Weighted clusters for the mixed-spin (1, 1/2) XXZ model on a partly triangle-decorated hexaboride net, J = (1, 1, 0.6), Δ = 3

Spins 1 (A sites) and 1/2 (B sites) sit on the infinite hexaboride net with an extra site joined to both ends of each bond of one kind. Its 3D cell has nine sites (A1 to A6, B1 to B3), and A6(1,0,0) is A6 shifted by (1,0,0) cells. Each cell's 21 bonds form three symmetry classes:
class 1, J₁ = 1: A1–A2, A1–A3, A1–A4, A1–A5, A2–A3, A2–A5, A2–A6, A3–A4, A3–A6, A4–A5, A4–A6, A5–A6 (original bonds, making octahedra)
class 2, J₂ = 1: A1–A6(1,0,0), A2–A4(0,0,1), A3–A5(0,1,0) (original bonds, making dimers)
class 3, J₃ = 0.6: A1–B3(1,0,0), A2–B1, A3–B2, A4–B1(0,0,−1), A5–B2(0,−1,0), A6–B3 (making three-site paths)
H = Σ J (SˣᵢSˣⱼ + SʸᵢSʸⱼ + Δ SᶻᵢSᶻⱼ) counts each bond once, with Δ = 3 and ħ = 1. Bound the ground-state energy per site, e.

Bounds are rounded outwards (lower ones down, upper ones up), and the levels in the term-by-term sum down. Unless stated otherwise, gaps and percentages come from the printed numbers.

Let t₁, t₂, t₃ be the means of ⟨SˣSˣ + SʸSʸ⟩ over each class and z₁, z₂, z₃ those of ⟨SᶻSᶻ⟩ over each class. Then e = (4/3)t₁ + (1/3)t₂ + 0.4 t₃ + 4z₁ + z₂ + 1.2 z₃. One bond splits by its total Sᶻ, with levels −1.5 ± √4.25, −3, −1, 1, 3 in classes 1 and 2; −0.45 ± √0.3825, 0.9 in class 3. Term by term, e ≥ −(5/3) × 3.5616 − (2/3) × 1.0685 > −6.6484.

Any state bounds e from above. These repeat a unit along the given cell vectors, perhaps with commuting or disjoint gates on top, so that interval arithmetic can evaluate them on the infinite lattice.
optimized unit | repeated by | e ≤
18 unentangled spins | (1,1,0) (1,0,1) (0,1,1) | −2.3440
18 spins with 42 commuting gates exp(−iθSᶻSᶻ), one a bond, in local axes | (1,1,0) (1,0,1) (0,1,1) | −2.4635
one 10-site, one 9-site and one 8-site cluster | (1,1,−1) (1,0,1) (0,1,1) | −2.4290
one 10-site and one 8-site cluster joined by six 3-site gates | (1,1,0) (1,0,1) (0,1,1) | −2.4854

For Anderson's cluster bound, spread one cell's total couplings, 12 for t₁, 3 for t₂, 3.6 for t₃, 36 for z₁, 9 for z₂ and 10.8 for z₃, over the matching terms in a cluster, to make an operator W. Averaged over its symmetry copies, ⟨W⟩ = 9e in the ground state, so e ≥ λ/9 for its lowest eigenvalue λ. The weights can be tuned, and other terms added with weights that cancel over equivalent places, since neither changes that average. These are five of 17 clusters tried with tuned weights, each the best trade-off of bound and simplicity in its size range, except IV, picked as a weaker contrast:
I, a triangle with two of its eight neighbours: A1, A6(1,0,0), B3(1,0,0), A3, A5
II, a triangle with three of its eight neighbours: A1, A6(1,0,0), B3(1,0,0), A2, A3, A5
III, A1 with its six neighbours and one further site: A1, A6(1,0,0), B3(1,0,0), A2, A3, A4, A5, A6
IV, A1 with five of its six neighbours and two further sites: A1, A2, A3, A4, A5, A6, A6(1,0,0), B3
V, a class-1 bond with its eight neighbours: A1, A2, A3, A5, A4, A6, B1, B3(1,0,0), A4(0,0,1), A6(1,0,0)

The table has certified lower bounds on e, with the number of free weights in brackets. The gap is from a row's best bound to the best trial state's energy, relative to that energy's magnitude, 2.4854.
cluster | sites | bonds by class | equal weights | tuned weights | added one- and two-site terms | added three-site terms | gap | seconds
I | 5 | 2+1+2 | −5.2390 | −5.2097 (2) | −5.1483 (4) | −5.1443 (6) | 107% | 0.2
II | 6 | 5+1+2 | −3.6233 | −2.7365 (6) | −2.6876 (16) | −2.6725 (46) | 7.5% | 0.6
III | 8 | 12+1+2 | −2.7613 | −2.6513 (6) | −2.6162 (14) | −2.6025 (40) | 4.7% | 3
IV | 8 | 12+1+1 | −3.3636 | −3.3010 (4) | −3.2521 (12) | −3.2305 (36) | 30% | 3
V | 10 | 12+2+4 | −2.7099 | −2.6256 (10) | −2.5981 (30) | not run | 4.5% | 13
On V, tuned weights close 38% of the gap from −2.7099 and added one- and two-site terms 12%. The 6 sites of II beat the 8 of IV by 0.558.

Number the sites of V from 1 to 10. Each row's terms share its weight evenly.
for | terms | equal weight | mean in a ground state of that W | tuned weight
t₁ | 1–2 | 1 | −0.125 | 2.63
t₁ | 1–3, 1–4, 2–3, 2–4 | 4 | −0.274 | 5.94
t₁ | 1–5, 2–6 | 2 | −0.169 | 2.14
t₁ | 3–5, 3–6, 4–5, 4–6 | 4 | −0.476 | 1.32
t₁ | 5–6 | 1 | −0.292 | −0.03
t₂ | 1–10, 2–9 | 3 | −0.498 | 3
t₃ | 1–8, 2–7 | 1.8 | 0.104 | 2.09
t₃ | 7–9, 8–10 | 1.8 | −0.372 | 1.51
z₁ | 1–2 | 3 | −0.279 | 6.54
z₁ | 1–3, 1–4, 2–3, 2–4 | 12 | −0.320 | 18.59
z₁ | 1–5, 2–6 | 6 | −0.227 | 5.62
z₁ | 3–5, 3–6, 4–5, 4–6 | 12 | −0.361 | 5.36
z₁ | 5–6 | 3 | −0.186 | −0.11
z₂ | 1–10, 2–9 | 9 | −0.822 | 9
z₃ | 1–8, 2–7 | 5.4 | 0.372 | 5.59
z₃ | 7–9, 8–10 | 5.4 | −0.434 | 5.21
Equal weights let z₃ be −0.434 on 7–9 but 0.372 on the equivalent 1–8. Tuning gives these two terms the weights 2.6 and 2.8, and both means become −0.027 in a mixture of the tuned W's lowest states. For total Sᶻ = 0, 1, 2, 3, 4, W's lowest levels are −23.6300, −23.6283, −23.6302, −23.2205, −23.0611, and no other sector goes below the least of them. With these rounded weights, interval Cholesky factorization proves W ≥ −23.6303, so e ≥ −2.6256.

That optimum still tells apart operators that the lattice makes equivalent. Added terms equalize the sets (a), (b) and (c) in turn, each the best of up to four tried, using five of the 20 further free weights.
set | added terms | mean just before its turn | weight
(a) | (Sᶻ₁)², (Sᶻ₂)² | 0.849 | −0.87
(a) | (Sᶻ₃)², (Sᶻ₄)² | 0.797 | −0.87
(a) | (Sᶻ₅)², (Sᶻ₆)² | 0.801 | −1.03
(a) | (Sᶻ₉)², (Sᶻ₁₀)² | 0.917 | 2.77
(b) | Sᶻ₁Sᶻ₆, Sᶻ₂Sᶻ₅ | 0.576 | −0.33
(b) | Sᶻ₃Sᶻ₄ | 0.684 | 0.33
(c) | SˣSˣ + SʸSʸ on 1–6, 2–5 | 0.283 | −0.56
(c) | SˣSˣ + SʸSʸ on 3–4 | 0.354 | 0.56
The 16 earlier weights are now 2.34, 5.8, 2.2, 1.67, −0.01, 3, 2.07, 1.53, 6.82, 18.56, 5.35, 5.17, 0.1, 9, 5.63, 5.17. With this rounding, W ≥ −23.4156, so e ≥ −2.6018, a gain of 0.0238. With unrounded weights, the three steps bring 81%, 7% and 12% of the gain. The table's −2.5981 comes from a separate certificate, with all 30 free weights tuned to seven decimals.

The best lower bound is the table's entry for V with added one- and two-site terms, whose certificate isn't printed. So −2.5981 ≤ e ≤ −2.4854, which is 0.1414 to 0.2541 below the unentangled state's −2.3440. Diagonalizing 9 sites with periods (1,0,0) (0,1,0) (0,0,1) gives an uncertified −1.5817, which the upper bound rules out for the infinite lattice.
uncertified mean | optimum of cluster V | best trial state | difference × coefficient in e
t₁ | −0.2304 | −0.1387 | 0.1223
t₂ | −0.5754 | −0.4027 | 0.0576
t₃ | −0.0865 | −0.0681 | 0.0074
z₁ | −0.3165 | −0.3204 | −0.0156
z₂ | −0.7621 | −0.8325 | −0.0704
z₃ | −0.0303 | −0.0209 | 0.0113
The last column adds up to 0.1126, which differs from cluster V's gap of 0.1127 owing to rounding.

Retuning cluster III, without added terms, at other values of Δ gives these bounds, beside some of its uncertified means:
Δ | e ≥ | z₁ | z₂ | z₃
0 | −1.1133 | −0.08 | −0.21 | −0.02
1 | −1.3915 | −0.22 | −0.44 | −0.05
2 | −1.9772 | −0.29 | −0.72 | −0.04
4 | −3.3703 | −0.32 | −0.87 | −0.02
5 | −4.1084 | −0.33 | −0.90 | −0.02
7 | −5.6121 | −0.33 | −0.94 | −0.01
Used as a trial state at another Δ, the original ground state has energy e + ((4/3)z₁ + (1/3)z₂ + 0.4 z₃)(Δ − 3), which can't be below that row's bound. Since e ≤ −2.4854, Δ = 7 gives (4/3)z₁ + (1/3)z₂ + 0.4 z₃ ≥ (−5.6121 + 2.4854)/4 ≥ −0.782 and Δ = 1 gives (4/3)z₁ + (1/3)z₂ + 0.4 z₃ ≤ (−1.3915 + 2.4854)/(−2) ≤ −0.546.